Temple and Schur bounds for Fe₄ as a sulfide-bridged chain

Sites 1, 4 are Fe³⁺ (s = 5/2); sites 2, 3 are Fe²⁺ (s = 2). H = Σ J Sᵢ·Sⱼ over 3 bonds (model values, cm⁻¹):
J = 250 on 1–2, 3–4
J = 50 on 2–3
Bound E(S), the lowest energy of total spin S, and find the ground state's spin.

Bounds are rounded outwards (lower ones down, upper ones up), and the squared elements w and the terms of Schur's sum are rounded up. Errors and differences come from the printed numbers.

With S(…) summing spins, H is H₀ = 250 S₁·S₂ + 250 S₃·S₄ plus V = 50 S₂·S₃. If S(1,2) and S(3,4) have spins a and b, H₀ has Kambe's levels ε = 125 a(a+1) + 125 b(b+1) − 3687.5. Also 50 S₂·S₃ ≥ −50×2×(2 + 1) = −300.

By Weyl, a sector's nth level is at least its nth ε − 300; ρ is this bound for n = 2. Its first Kambe state has ⟨H⟩ = η ≥ E, where each bond of V adds J × projection factors × the dot product of the groups it joins. V's squared elements w to other states follow from 6j symbols, and only nonzero ones are listed. Temple gives E ≥ η − Σw/(ρ − η) if η < ρ. The Schur complement gives E ≥ L if L < ρ and Σ w/(ε − 300 − L) ≤ η − L.

S = 0, 5 multiplets: (a, b) = (1/2, 1/2) at ε = −3500, (3/2, 3/2) at −2750, (5/2, 5/2) at −1500, (7/2, 7/2) at 250, …
  η = −3500 + 50×(−4/3)×(−4/3)×(−3/4) = −10700/3, between −3566.67 and −3566.66, and ρ = −3050.
  To (3/2, 3/2) at −2750: w = 50²×98/9 < 27223
  Temple: E ≥ −3566.67 − 27223/516.66 ≥ −3619.4.
  Schur: L = −3614.9 works, as 27223/564.9 ≤ 48.2 ≤ 48.23.

S = 1, 13 multiplets: (a, b) = (1/2, 1/2) at ε = −3500, (1/2, 3/2) at −3125, (3/2, 1/2) at −3125, (3/2, 3/2) at −2750, …
  η = −3500 + 50×(−4/3)×(−4/3)×(1/4) = −31300/9, between −3477.78 and −3477.77, and ρ = −3425.
  To (1/2, 3/2) at −3125: w = 50²×224/81 < 6914
  To (3/2, 1/2) at −3125: w = 50²×224/81 < 6914
  To (3/2, 3/2) at −2750: w = 50²×490/81 < 15124
  Temple: E ≥ −3477.78 − 28952/52.77 ≥ −4026.5, worse than Weyl's −3800.
  Schur: L = −3589.8 works, as 6914/164.8 + 6914/164.8 + 15124/539.8 ≤ 41.96 + 41.96 + 28.02 = 111.94 ≤ 112.02.

Diagonalization certifies −3599.255 ≤ E(0) ≤ −3599.254. Errors from that upper end, relative to η − E ≈ −3566.66 + 3599.254 = 32.594, with Schur and Ritz keeping the lowest Kambe states exactly:
  Weyl: ≥ −3800 (616%)
  Temple: ≥ −3619.4 (62%)
  1 state: ≥ −3614.9 (48%), ≤ −3566.66 (100%)
  2 states: ≥ −3599.309 (0.17%), ≤ −3598.86 (1.2%)
  3 states: ≥ −3599.255 (<0.01%), ≤ −3599.253 (<0.01%)
Second-order perturbation theory, −3566.66 − 27223/750 ≈ −3603.0, is too low by 11% of η − E.

For other spins Weyl gives E(2) ≥ −3425 from (1/2, 3/2), E(3) ≥ −3050 from (3/2, 3/2), E(4) ≥ −2425 from (3/2, 5/2), and no less for the rest. So S = 0 is lowest, by between −3589.8 + 3599.254 = 9.454 and −3477.77 + 3599.255 = 121.485 cm⁻¹.